Rabi model: bounds on ⟨σz⟩

A doublet (σz = ±1, σ₊ = σ₋† = |↑⟩⟨↓|) couples to an untruncated oscillator a. In units of a's quantum,
H = a†a + 0.1σz + 0.2(a + a†)(σ₊ + σ₋).
Enclose ⟨σz⟩ in the lowest of the states that H connects to |0,↓⟩ (no quanta).

Bounds are rounded outwards (lower ones down, upper ones up), and pivots are rounded down. Widths come from the printed numbers.

aσ₊ annihilates |0,↓⟩, and a†σ₊ and a†σ₋ alternately generate |0,↓⟩, |1,↑⟩, |2,↓⟩, |3,↑⟩, |4,↓⟩, …. In this chain d(n) = ⟨n|H|n⟩ and β(n) = ⟨n−1|H|n⟩², counting sites from 0.
|2j,↓⟩: d(2j) = 2j − 0.1, β(2j) = 0.04(2j).
|2j+1,↑⟩: d(2j+1) = (2j+1) + 0.1 = 2j + 1.1, β(2j+1) = 0.04(2j+1).
Thus d = −0.1, 1.1, 1.9, 3.1, 3.9, 5.1, 5.9, 7.1, … and β = 0, 0.04, 0.08, 0.12, 0.16, 0.2, 0.24, 0.28, ….

The lowest state is a trial state for H + εσz, whose lowest level therefore obeys E(ε) ≤ E(0) + ε⟨σz⟩. So E(0) is needed from above, and E(±ε) from below. The state ψ = (50, −8, 1) has Σψ² = 2565 and Σdψ² = −250 + 70.4 + 1.9 = −177.7, and the links subtract 2(400√0.04 + 8√0.08) ≥ 164.52, so ⟨H⟩ ≤ (−177.7 − 164.52)/2565 ≤ −0.1334. Its own value of σz, (−2500 + 64 − 1)/2565 ≈ −0.950, is no bound.

For ε = 0.05, d(2j) = 2j − 0.15 and d(2j+1) = 2j + 1.15. For any weight q > 0, a link can lower the energy by at most qψ(n)² + (β/q)ψ(n−1)², by a completed square. So H ≥ diag R, with R(n) = d(n) − q(n) − β(n+1)/q(n+1) and q(0) = 0. The weights q(2j) = 0.8(2j) and q(2j+1) = 0.8(2j+1) give
R(2j) = 2j − 0.15 − 0.8(2j) − 0.05 = 0.4j − 0.2,
R(2j+1) = 2j + 1.15 − 0.8(2j+1) − 0.05 = 0.4j + 0.3.
Beyond site 3, R(n) ≥ R(4) = 0.6 ≥ x = −0.1811, so there the pivots of H − x, eliminated inwards by p(n) = d(n) − x − β(n+1)/p(n+1), are at least q(n). From q(4) = 3.2, rounding down:
p(3): 3.3311 − 0.16/3.2 → 3.2811
p(2): 2.0311 − 0.12/3.2811 → 1.9945
p(1): 1.3311 − 0.08/1.9945 → 1.2909
p(0): 0.0311 − 0.04/1.2909 → 0.0001
All are positive, so E(0.05) ≥ −0.1811.

For ε = −0.05, d(2j) = 2j − 0.05 and d(2j+1) = 2j + 1.05. The same q gives R(2j) = 0.4j − 0.1 and R(2j+1) = 0.4j + 0.2. Beyond site 3, R(n) ≥ R(4) = 0.7 ≥ x = −0.0866, and from q(4) = 3.2:
p(3): 3.1366 − 0.16/3.2 → 3.0866
p(2): 2.0366 − 0.12/3.0866 → 1.9977
p(1): 1.1366 − 0.08/1.9977 → 1.0965
p(0): 0.0366 − 0.04/1.0965 → 0.0001
So E(−0.05) ≥ −0.0866.

Hence ⟨σz⟩ ≥ (−0.1811 + 0.1334)/0.05 = −0.954 and ⟨σz⟩ ≤ (−0.1334 + 0.0866)/0.05 = −0.936. With more digits in the energies:
last site kept | ε | lower | upper | width/range of σz
1 | ±0.1 | −0.966 | −0.920 | 0.023
1 | ±0.01 | −1.08 | −0.81 | 0.14
1 | ±0.001 | −2.28 | 0.39 | 1.3
3 | ±0.1 | −0.953 | −0.935 | 0.0090
3 | ±0.01 | −0.9463 | −0.9444 | 9.5e-4
3 | ±0.001 | −0.94579 | −0.94497 | 4.1e-4
5 | ±0.1 | −0.953 | −0.935 | 0.0090
5 | ±0.01 | −0.9463 | −0.9445 | 9.0e-4
5 | ±0.001 | −0.94547 | −0.94529 | 9.0e-5

The curvature −E″(0) ≈ 0.17 adds about 0.17|ε| to the width at small ε, while errors in the energies are divided by |ε|. From the row with last site 5 and ε = ±0.001, −0.94547 ≤ ⟨σz⟩ ≤ −0.94529.